Forces and potentials from energy bounds for ¹A₁, ³B₂ and ¹B₂ in Be₂Li⁹⁺ (isosceles triangle with apex angle 120°, R = 1.25 bohr)

Two electrons move in the continuum around fixed nuclei: Be(1) and Be(2) are each a distance R from Li, at an angle of 120°, where R = 1.25. In atomic units Ĥ = h₁ + h₂ + 1/r₁₂, with h = −∇²/2 − 4/r_Be(1) − 3/r_Li − 4/r_Be(2). Energies omit the nuclear repulsion, 2·12/1.25 + 16/2.165 ≈ 26.590. The point group is C2v, with Be(1) at (0, 1.08, −0.17), Li at (0, 0, 0.45) and Be(2) at (0, −1.08, −0.17). In each of the sectors ¹A₁ (totally symmetric), ³B₂ (transforming like y) and ¹B₂, the levels are E₀ ≤ E₁ ≤ …, with each multiplet counted once. What does an enclosure of E₀ prove about the exact state?

Bounds are rounded outwards (lower ones and ρ down, upper ones up), and the factor 2λ + 2c − s is rounded up. Relative widths come from the printed numbers.

Certified lower bounds on the levels of h include −12.472 (1a₁), −12.291 (1b₂), −10.611 (2a₁) and −6.780 (3a₁). Their sums bound the levels of Ĥ, as the repulsion is positive. Bazley's projection, 1/r₁₂ ≥ (Q r₁₂ Q)⁻¹ with Q spanned by the pairs of 36 orbitals, restores part of it:

sector | some low configurations without repulsion | Bazley's E₀ ≥ | Bazley's E₁ ≥
¹A₁ | (1a₁)² −24.944, (1b₂)² −24.582, 1a₁ 2a₁ −23.083 | −24.277 | −22.944
³B₂ | 1a₁ 1b₂ −24.763, 1b₂ 2a₁ −22.902, 1b₂ 3a₁ −19.071 | −24.253 | −22.121
¹B₂ | 1a₁ 1b₂ −24.763, 1b₂ 2a₁ −22.902, 1b₂ 3a₁ −19.071 | −22.979 | −21.747

A normalized ψ of K correlated Gaussians has λ = ⟨Ĥ⟩ and r = (Ĥ − λ)ψ. Even with half its kinetic energy, h is certified to stay above −26. So with T the electrons' kinetic energy and any s > 0, Ĥ + c ≥ (T + s)/2 for c = 52 + s/2. Given ρ ≤ E₁ and μ ≥ ⟨r|(Ĥ + c)⁻¹|r⟩, the weighted Temple inequality bounds λ − E₀ by ε = μ(ρ + c)/(ρ − λ). Where Bazley's bound on E₀ is closer, ε is the distance to that. The part χ of ψ orthogonal to the exact state lies above ρ and has ⟨χ|Ĥ − E₀|χ⟩ ≤ ε, so ‖χ‖² ≤ b = ε/(ρ − λ) and ⟨χ|T|χ⟩ ≤ τ = 2ε + (2λ + 2c − s)b. By hydrogen's inequality ⟨χ|1/r|χ⟩ ≤ ‖χ‖‖∇χ‖, its 1/r₁₂ is at most √(bτ), and its Σ1/r over both electrons twice that. For an operator A ≥ 0, √⟨A⟩ obeys the triangle inequality, so the exact mean lies between the two values (√⟨ψ|A|ψ⟩ ± √⟨χ|A|χ⟩)², once the larger is divided by 1 − b. Each step is rounded outwards, with μ covering the rounding of λ, and each ± has one more unit in its last digit for the rounding of the root before it.

¹A₁ has ρ = −22.944, s = 10 and c = 57. Some smaller bases give:

K | λ | μ | ε | b | τ | √(T in ψ) ± √τ | exact T
32 | −24.2593 | 0.00366 | 0.0177 | 0.0135 | 0.785 | 3.857 ± 0.888 | [8, 23]
64 | −24.26074 | 0.000362 | 0.00937 | 0.00712 | 0.414 | 3.857 ± 0.645 | [10, 21]
128 | −24.260871 | 3.84×10⁻⁵ | 0.000994 | 0.000755 | 0.0439 | 3.856 ± 0.211 | [13.2, 16.6]

At K = 256 (84 s), λ = −24.260883 and μ = 5.24×10⁻⁶. Rounding up, ε = 0.000136, b = 0.000136/1.316883 = 0.000104, τ = 2·0.000136 + 55.48·0.000104 = 0.00605 and √(bτ) = 0.000794.

A | mean in ψ | its root ± √(bound in χ) | exact mean | relative width
T | 14.87190 | 3.8564 ± 0.0779 | [14.2, 15.5] | 8.7%
1/r₁₂ | 0.52867 | 0.7271 ± 0.0283 | [0.488, 0.571] | 16%
Σ1/r_Be(1) | 4.25237 | 2.0621 ± 0.0400 | [4.08, 4.42] | 8.0%
Σ1/r_Li | 1.88084 | 1.3714 ± 0.0400 | [1.77, 2.00] | 12%

³B₂ has ρ = −22.121, s = 10 and c = 57. Some smaller bases give:

K | λ | μ | ε | b | τ | √(T in ψ) ± √τ | exact T
32 | −24.2381 | 0.00170 | 0.0149 | 0.00704 | 0.421 | 3.894 ± 0.650 | [10, 21]
64 | −24.23875 | 0.000144 | 0.00238 | 0.00113 | 0.0676 | 3.894 ± 0.261 | [13.1, 17.3]
128 | −24.238808 | 1.51×10⁻⁵ | 0.000249 | 0.000118 | 0.00706 | 3.8942 ± 0.0842 | [14.5, 15.9]

At K = 256 (83 s), λ = −24.2388126 and μ = 2.75×10⁻⁶. Rounding up, ε = 0.0000453, b = 0.0000453/2.1178126 = 2.14×10⁻⁵, τ = 2·0.0000453 + 55.53·2.14×10⁻⁵ = 0.00128 and √(bτ) = 0.000166.

A | mean in ψ | its root ± √(bound in χ) | exact mean | relative width
T | 15.16515 | 3.8942 ± 0.0359 | [14.88, 15.45] | 3.8%
1/r₁₂ | 0.50512 | 0.7107 ± 0.0130 | [0.486, 0.524] | 7.5%
Σ1/r_Be(1) | 4.30448 | 2.0747 ± 0.0184 | [4.22, 4.39] | 3.9%
Σ1/r_Li | 1.82441 | 1.3507 ± 0.0184 | [1.775, 1.875] | 5.5%

¹B₂ has ρ = −21.747, s = 10 and c = 57. Some smaller bases give:

K | λ | μ | ε | b | τ | √(T in ψ) ± √τ | exact T
64 | −22.8429 | 0.000761 | 0.0245 | 0.0224 | 1.36 | 3.51 ± 1.18 | [5, 23]
128 | −22.84319 | 7.63×10⁻⁵ | 0.00246 | 0.00225 | 0.137 | 3.509 ± 0.372 | [9.8, 15.1]

At K = 256 (82 s), λ = −22.843225 and μ = 9.65×10⁻⁶. Rounding up, ε = 0.000311, b = 0.000311/1.096225 = 0.000284, τ = 2·0.000311 + 58.32·0.000284 = 0.0172 and √(bτ) = 0.00222.

A | mean in ψ | its root ± √(bound in χ) | exact mean | relative width
T | 12.3161 | 3.509 ± 0.133 | [11.3, 13.3] | 16%
1/r₁₂ | 1.46364 | 1.2098 ± 0.0473 | [1.35, 1.59] | 16%
Σ1/r_Be(1) | 3.52348 | 1.8771 ± 0.0668 | [3.27, 3.78] | 14%
Σ1/r_Li | 2.81170 | 1.6768 ± 0.0668 | [2.59, 3.05] | 16%

The total energy E is E₀ ∈ [λ − ε, λ] plus the centres' own [26.5900, 26.5901]. The virial theorem gives the force on a uniform stretch, −R dE/dR = E + ⟨T⟩:

state | E | E + ⟨T⟩ | dE/dR | the frame tends to
¹A₁ | [2.3289, 2.3293] | [16.5289, 17.8293] | [−14.3, −13.2] | expand
³B₂ | [2.3511, 2.3513] | [17.2311, 17.8013] | [−14.25, −13.78] | expand
¹B₂ | [3.7464, 3.7469] | [15.0464, 17.0469] | [−13.7, −12.0] | expand

The exact means are ordered (with overlapping ones in braces) as follows.
T: ¹B₂ < {¹A₁, ³B₂}
1/r₁₂: {³B₂, ¹A₁} < ¹B₂
Σ1/r_Be(1): ¹B₂ < {¹A₁, ³B₂}
Σ1/r_Li: {¹A₁, ³B₂} < ¹B₂